Stretching zero-point energy of vinylsilane

Consider the 8 bonds of vinylsilane (SMILES C=C[SiH3]), leaving out all other motion: 1 is C–C (1.340 Å, a = 1.83 Å⁻¹); 2 is C–Si (1.876 Å, a = 1.49 Å⁻¹); 3 is C–H (1.099 Å, a = 1.94 Å⁻¹); 4 is C–H (1.096 Å, a = 1.93 Å⁻¹); 5 is C–H (1.096 Å, a = 1.92 Å⁻¹); 6 and 7 are Si–H (1.494 Å, a = 1.47 Å⁻¹); 8 is Si–H (1.492 Å, a = 1.46 Å⁻¹). With Δrᵢ a bond's extension and aᵢ its Morse parameter, let xᵢ = aᵢΔrᵢ ∈ ℝ, pᵢ = −i∂/∂xᵢ and yᵢ = 1 − exp(−xᵢ). Wilson's kinetic matrix and B3LYP/def2-SVP force constants, rounded and without couplings under 0.4%, give symmetric matrices g and f. In cm⁻¹, H = p·gp + y·fy, with

p·gp = 9.41p₁² + 4.46p₂² + 68.2p₃² + 67.5p₄² + 66.8p₅² + 37.4(p₆² + p₇²) + 36.9p₈² − 4.3p₁p₂ − 4.7p₁p₃ − 5.3p₁p₄ − 5.2p₁p₅ − 3.8p₂p₃ − 0.94(p₂p₆ + p₂p₇) − 0.87p₂p₈ − 4.5p₄p₅ − 0.78p₆p₇ − 0.85(p₆p₈ + p₇p₈),
y·fy = 72900y₁² + 34200y₂² + 35900y₃² + 37100y₄² + 37600y₅² + 32800(y₆² + y₇²) + 33600y₈² + 3100y₁y₂ + 1100y₁y₃ + 1300y₁y₄ + 1600y₁y₅ + 590y₂y₃ + 1200(y₂y₆ + y₂y₇) + 920y₂y₈ + 840y₆y₇ + 650(y₆y₈ + y₇y₈).

Bound its lowest eigenvalue E. All claims are about this model, not about experiment.

Bounds, including any figure marked "at least", are rounded outwards (lower ones down, upper ones up); within lower bounds, ε and d·η/2 are rounded up, and the bonds' energies down. The percentages below come from the printed numbers.

Uncoupled, each bond would be a Morse oscillator with energy √(gᵢᵢfᵢᵢ) − gᵢᵢ/4, in all 825.892 + 389.438 + 1547.680 + 1565.607 + 1568.128 + 2·1098.224 + 1104.256 = 9197.449. Since |2gᵢⱼpᵢpⱼ| ≤ ε(gᵢᵢpᵢ² + gⱼⱼpⱼ²) for ε = |gᵢⱼ|/√(gᵢᵢgⱼⱼ), and likewise for f, paying for the cross terms leaves the shares (0.365, 0.451, 0.798, 0.86, 0.862, 0.94, 0.94, 0.942) of the gᵢᵢ and (0.928, 0.909, 0.98, 0.987, 0.984, 0.959, 0.959, 0.966) of the fᵢᵢ. So E ≥ 481.17 + 249.56 + 1370.13 + 1443.45 + 1445.2 + 2·1042.79 + 1053.48 = 8128.57, and with one quantum in bond 2 the next level is at least 8624.67.

Completing a square with any vector field F(x) gives p·gp ≥ div F − F·g⁻¹F. Take F = N(y − η) for a matrix N with diagonal d, so that div F = Σdᵢ(1 − yᵢ), and put η = f⁻¹d/2. What remains is a quadratic form, and

E ≥ tr N − d·η/2 whenever f − Nᵀg⁻¹N ⪰ 0.

For N = diag(549.5, 226.3, 1443.4, 1483.7, 1488.3, 1094.4, 1094.4, 1098.3) that matrix has the pivots 35100, 19800, 3220, 3080, 1160, 501, 432, 0.0161, and E ≥ 8478.3 − 71.66. The choice N = √(gf) makes the matrix vanish. Its trace is half the sum of the harmonic frequencies 717.4, 1642.8, 2212.4, 2215.8, 2227.4, 3119.3, 3134.5, 3220.0, which before their rounding is at least 9244.810. It has d = (814.99, 374.61, 1563.17, 1580.90, 1583.22, 1107.33, 1107.33, 1113.27) and η = (0.00492, 0.00427, 0.0217, 0.0212, 0.0209, 0.0164, 0.0164, 0.0162), whose unrounded values give d·η/2 ≤ 80.297.

From above, take the product of exp(−bᵢ(1 − mᵢ)xᵢ + bᵢyᵢ), with b = (88.02, 87.57, 22.94, 23.44, 23.72, 29.61, 29.61, 30.18) and means ⟨y⟩ = m = (0.005, 0.0045, 0.0217, 0.0212, 0.021, 0.0164, 0.0164, 0.0162). Its energy is 4558.74 (kinetic) + 4559.68 (variances) + 80.51 (m·fm). Ritz's method multiplies it by polynomials in y. Each distance below is to the best opposite bound, 9164.513 or 9164.614, relative to the anharmonic correction 80.297.

method | bound | distance | time
N diagonal | ≥ 8406.64 | 944% | 30 ms
N on bonds that meet (32 entries) | ≥ 9159.9 | 5.9% | 60 ms
N full (64 entries) | ≥ 9164.513 | 0.13% | 60 ms
degree 0 (1 function) | ≤ 9199.0 | 43% | 60 ms
degree 2 (45 functions) | ≤ 9165.8 | 1.6% | 70 ms
degree 4 (495 functions) | ≤ 9164.66 | 0.18% | 100 ms
degree 6 (3003 functions) | ≤ 9164.614 | 0.13% | 300 ms

Temple's inequality cannot start, since 8624.67 is 540 below the trial energy. So 9164.513 ≤ E ≤ 9164.614 for vinylsilane, and the uncoupled value is too high by at least 32.

Forcing some entries of N to zero, and maximizing its trace again, shows what the 5 kinds of pair with the largest |NᵢⱼNⱼᵢ| are worth; the loss is the fall in the lower bound. Couplings are relative to the geometric mean of the diagonal, and the correlation of the y's is the Ritz state's.

pairs | bonds | in g | in f | correlation | loss
(1,2) | C–C, C–Si | −0.332 | 0.031 | −0.178 | 180
(1,4) | C–C, C–H | −0.105 | 0.012 | −0.057 | 94
(1,5) | C–C, C–H | −0.104 | 0.015 | −0.058 | 90
(1,3) | C–C, C–H | −0.093 | 0.011 | −0.050 | 86
(2,3) | C–Si, C–H | −0.109 | 0.008 | −0.050 | 78

For other masses, recalculate the full N, and the Ritz value at degree 6 with b and m adapted to the new g. A deuteron on bond 3 makes g₃₃ = 36.75 and 8752.08 ≤ E ≤ 8752.20. A deuteron on bond 4 makes g₄₄ = 36.37 and 8748.71 ≤ E ≤ 8748.83. A deuteron on bond 5 makes g₅₅ = 35.99 and 8747.98 ≤ E ≤ 8748.09. A deuteron on bond 6 makes g₆₆ = 19.34 and 8857.512 ≤ E ≤ 8857.613. A deuteron on bond 8 makes g₈₈ = 19.09 and 8856.021 ≤ E ≤ 8856.122. In this model deuterium therefore prefers bond 5 (C–H), by at least 0.62 cm⁻¹.

Gaps and ratios use the printed bounds unless stated. Intermediate decimals and uncertified values are each rounded from full precision. The final lower bound is that of the full N, kept to eight decimals.